Kerr modes with frequency doubling on a triangle

The a are boson annihilation operators, with no limit on the numbers n = a†a. Enclose the lowest eigenvalue E₀ of
  (a) H = −8a₁†a₁ − 8a₂†a₂ − 8a₃†a₃ + a₁†²a₁² + a₂†²a₂² + a₃†²a₃² − (a₂†²a₁ + a₃†²a₁ + a₃†²a₂ + h.c.)
  (b) H = −4a₁†a₁ − 4a₂†a₂ − 4a₃†a₃ + a₁†²a₁² + a₂†²a₂² + a₃†²a₃² − (2a₂†²a₁ + 2a₃†²a₁ + 2a₃†²a₂ + h.c.)
  (c) H = 2a₁†a₁ + 2a₂†a₂ + 2a₃†a₃ + a₁†²a₁² + a₂†²a₂² + a₃†²a₃² − (3a₂†²a₁ + 3a₃†²a₁ + 3a₃†²a₂ + h.c.)
  (d) H = a₁†a₁ − 8a₂†a₂ + a₃†a₃ + a₁†²a₁² + a₂†²a₂² + a₃†²a₃² − (a₂†²a₁ + 2a₃†²a₁ + 2a₃†²a₂ + h.c.)

(a) With |A|² = A†A, put each term that changes the n's into a square:
  (1/3)|3a₁ − a₂²|² = 3a₁†a₁ + (1/3)a₂†²a₂² − (a₂†²a₁ + h.c.)
  (1/4)|4a₁ − a₃²|² = 4a₁†a₁ + (1/4)a₃†²a₃² − (a₃†²a₁ + h.c.)
  (1/3)|3a₂ − a₃²|² = 3a₂†a₂ + (1/3)a₃†²a₃² − (a₃†²a₂ + h.c.)
Since a†²a² = n(n − 1), what is left is a function of each whole number n:
  n₁(n₁ − 1) − 15n₁ ≥ −64, at n₁ = 8
  (2/3)n₂(n₂ − 1) − 11n₂ ≥ −51, at n₂ = 9
  (5/12)n₃(n₃ − 1) − 8n₃ ≥ −85/2, at n₃ = 10
The squares are nonnegative, so adding all this gives E₀ ≥ −315/2 = −157.5.

For an upper bound, take coherent states with α = (2.8, 2.8, 3), which replace each a and a† by its α. Then ⟨H⟩ = −8·7.84 − 8·7.84 − 8·9 + 61.4656 + 61.4656 + 81 − 2·21.952 − 2·25.2 − 2·25.2 = −138.2128.

Hence −157.5 ≤ E₀ ≤ −138.2128, a gap of 14% of the trial energy's depth below the vacuum (at 0).

(b) Take
  (1/2)|4a₁ − a₂²|² = 8a₁†a₁ + (1/2)a₂†²a₂² − (2a₂†²a₁ + h.c.)
  (1/3)|6a₁ − a₃²|² = 12a₁†a₁ + (1/3)a₃†²a₃² − (2a₃†²a₁ + h.c.)
  (1/2)|4a₂ − a₃²|² = 8a₂†a₂ + (1/2)a₃†²a₃² − (2a₃†²a₂ + h.c.)
What is left is
  n₁(n₁ − 1) − 24n₁ ≥ −156, at n₁ = 12
  (1/2)n₂(n₂ − 1) − 12n₂ ≥ −78, at n₂ = 12
  (1/6)n₃(n₃ − 1) − 4n₃ ≥ −26, at n₃ = 12
So E₀ ≥ −260.

For an upper bound, take coherent states with α = (3.2, 3.6, 4). Then ⟨H⟩ = −4·10.24 − 4·12.96 − 4·16 + 104.8576 + 167.9616 + 256 − 4·41.472 − 4·51.2 − 4·57.6 = −229.0688.

Hence −260 ≤ E₀ ≤ −229.0688, a gap of 14% of the trial energy's depth below the vacuum (at 0).

(c) Take
  (1/2)|6a₁ − a₂²|² = 18a₁†a₁ + (1/2)a₂†²a₂² − (3a₂†²a₁ + h.c.)
  (1/2)|6a₁ − a₃²|² = 18a₁†a₁ + (1/2)a₃†²a₃² − (3a₃†²a₁ + h.c.)
  (1/2)|6a₂ − a₃²|² = 18a₂†a₂ + (1/2)a₃†²a₃² − (3a₃†²a₂ + h.c.)
What is left is
  n₁(n₁ − 1) − 34n₁ ≥ −306, at n₁ = 17
  (1/2)n₂(n₂ − 1) − 16n₂ ≥ −136, at n₂ = 16
  2n₃ ≥ 0, at n₃ = 0
So E₀ ≥ −442.

For an upper bound, take coherent states with α = (4, 4.5, 5). Then ⟨H⟩ = 2·16 + 2·20.25 + 2·25 + 256 + 410.0625 + 625 − 6·81 − 6·100 − 6·112.5 = −347.4375.

Hence −442 ≤ E₀ ≤ −347.4375, a gap of 27% of the trial energy's depth below the vacuum (at 0).

(d) Take
  (1/4)|4a₁ − a₂²|² = 4a₁†a₁ + (1/4)a₂†²a₂² − (a₂†²a₁ + h.c.)
  (1/2)|4a₁ − a₃²|² = 8a₁†a₁ + (1/2)a₃†²a₃² − (2a₃†²a₁ + h.c.)
  (1/2)|4a₂ − a₃²|² = 8a₂†a₂ + (1/2)a₃†²a₃² − (2a₃†²a₂ + h.c.)
What is left is
  n₁(n₁ − 1) − 11n₁ ≥ −36, at n₁ = 6
  (3/4)n₂(n₂ − 1) − 16n₂ ≥ −187/2, at n₂ = 11
  n₃ ≥ 0, at n₃ = 0
So E₀ ≥ −259/2 = −129.5.

For an upper bound, take coherent states with α = (2.4, 3.2, 3.2). Then ⟨H⟩ = 5.76 − 8·10.24 + 10.24 + 33.1776 + 104.8576 + 104.8576 − 2·24.576 − 4·24.576 − 4·32.768 = −101.5552.

Hence −129.5 ≤ E₀ ≤ −101.5552, a gap of 28% of the trial energy's depth below the vacuum (at 0).